Six spin-½ bosons on Haldane's sphere at 2l = 4 with Gaussian repulsion, total spin 2

N = 6 spin-½ bosons share the 5 orbitals of one Landau level on a sphere, a finite shell with l = 2. That is the value 2l = N − 2 of the Moore–Read ν = 1 state. With n_m the number of pairs of angular momentum 2l − m (spin triplets for even m, singlets otherwise), and Haldane's pseudopotentials V_m as coefficients,
H = 0.888 n₀ + 0.805 n₁ + 0.747 n₂ + 0.71 n₃ + 0.692 n₄.
These are the rounded values for exp(−r²/18) in the n = 0 Landau level, with r the chord in magnetic lengths ℓ and radius √2. There is no neutralizing background. Bound the lowest energy E with total spin S = 2.

Bounds are rounded outwards (lower ones down, upper ones up), and the certificate's constant down. Gaps come from the printed numbers, and the shares of the excess are rounded to sum to 100%.

The 5 numbers n_m ≥ 0 sum to 15, of which S(S + 1)/2 + 3N(N − 2)/8 = 12 are triplets. Spread evenly over the pair states they give 12.265, the mean energy of all 420 states with S = S_z = 2. The best S = 2 vector in 56 occupation states (10 ms) gives E ≤ 11.769. Gaps to the upper bound are given as shares of the 0.496 gained below that mean.

Minimizing ⟨H⟩ over mean n_m, under conditions that every state obeys, bounds E from below. The rank-k density multipole has the square G_k = 6 + 2 Σ R_k(m) n_m ≥ 0, where the 6j symbol in R_k(m) = 5(−1)^m{2 2 4−m; 2 2 k} makes it a polynomial in x = (4 − m)(5 − m)/12 − 1: R₁ = x, R₂ = (12 x² + x − 4)/7. The spin density gives G′_k = 18 + 2 (Σ_triplet − 3 Σ_singlet) R_k n_m ≥ 0.
With G₁ alone, the minimum 11.741 has n₀ = 18/7, n₁ = 3 and n₂ = 66/7, where R₁ ≈ 0.667, 0, −0.500 and G₁ = 0.
Each row gives the bound, and the multipole that its minimum violates most (relative to its constant term), both from unrounded n_m.
conditions | E ≥ | gap | worst multipole | time
G_k, k ≤ 1 | 11.741 | 5.6% | all ≥ 0 | <1 ms
all G_k, G′_k | 11.741 | 5.6% | all ≥ 0 | <1 ms
Onsager's choice, subtracting the potential's own multipole expansion, gives 11.738 (gap 6.3%).

A rounded certificate for the full linear program subtracts
0.06 G₁ + 0.002 (triplets − 12)
from H, leaving the constant −0.33600 and pair energies ≥ 0.80500. So E ≥ 15·0.80500 − 0.33600 ≥ 11.739. The best trial state's excess of 0.030 over that sits, by unrounded values, in G₁ (67%), n₃ (20%) and n₀ (12%), with the other 1% in smaller terms. The unrounded certificate, which isn't printed, proves the stronger 11.741.

In all, 11.741 ≤ E ≤ 11.769, with the lower bound from the unrounded certificate.

The mean n_m at each optimum, and the structure factor from all the unrounded n_m (uncertified):
m | x | spread evenly | linear program | best trial
0 | 0.67 | 7.20 | 2.57 | 3.57
1 | 0 | 2.10 | 3.00 | 1.84
2 | −0.50 | 4.00 | 9.43 | 8.36
3 | −0.83 | 0.90 | 0 | 1.16
4 | −1.00 | 0.80 | 0 | 0.07
G_k/6 for k = 1, …, 4, linear program: 0, 0, 2.50, 1.83.
Best trial: 0.06, 0.61, 2.43, 1.53.

The same conditions, spin by spin:
S | E ≥ | E ≤
0 | 11.740 | 11.771
1 | 11.741 | 11.748
2 | 11.741 | 11.769
3 | 11.748 | 11.749
No spin is excluded for the ground state. A Zeeman term −B S_z forces S = 3 when B > 0.008.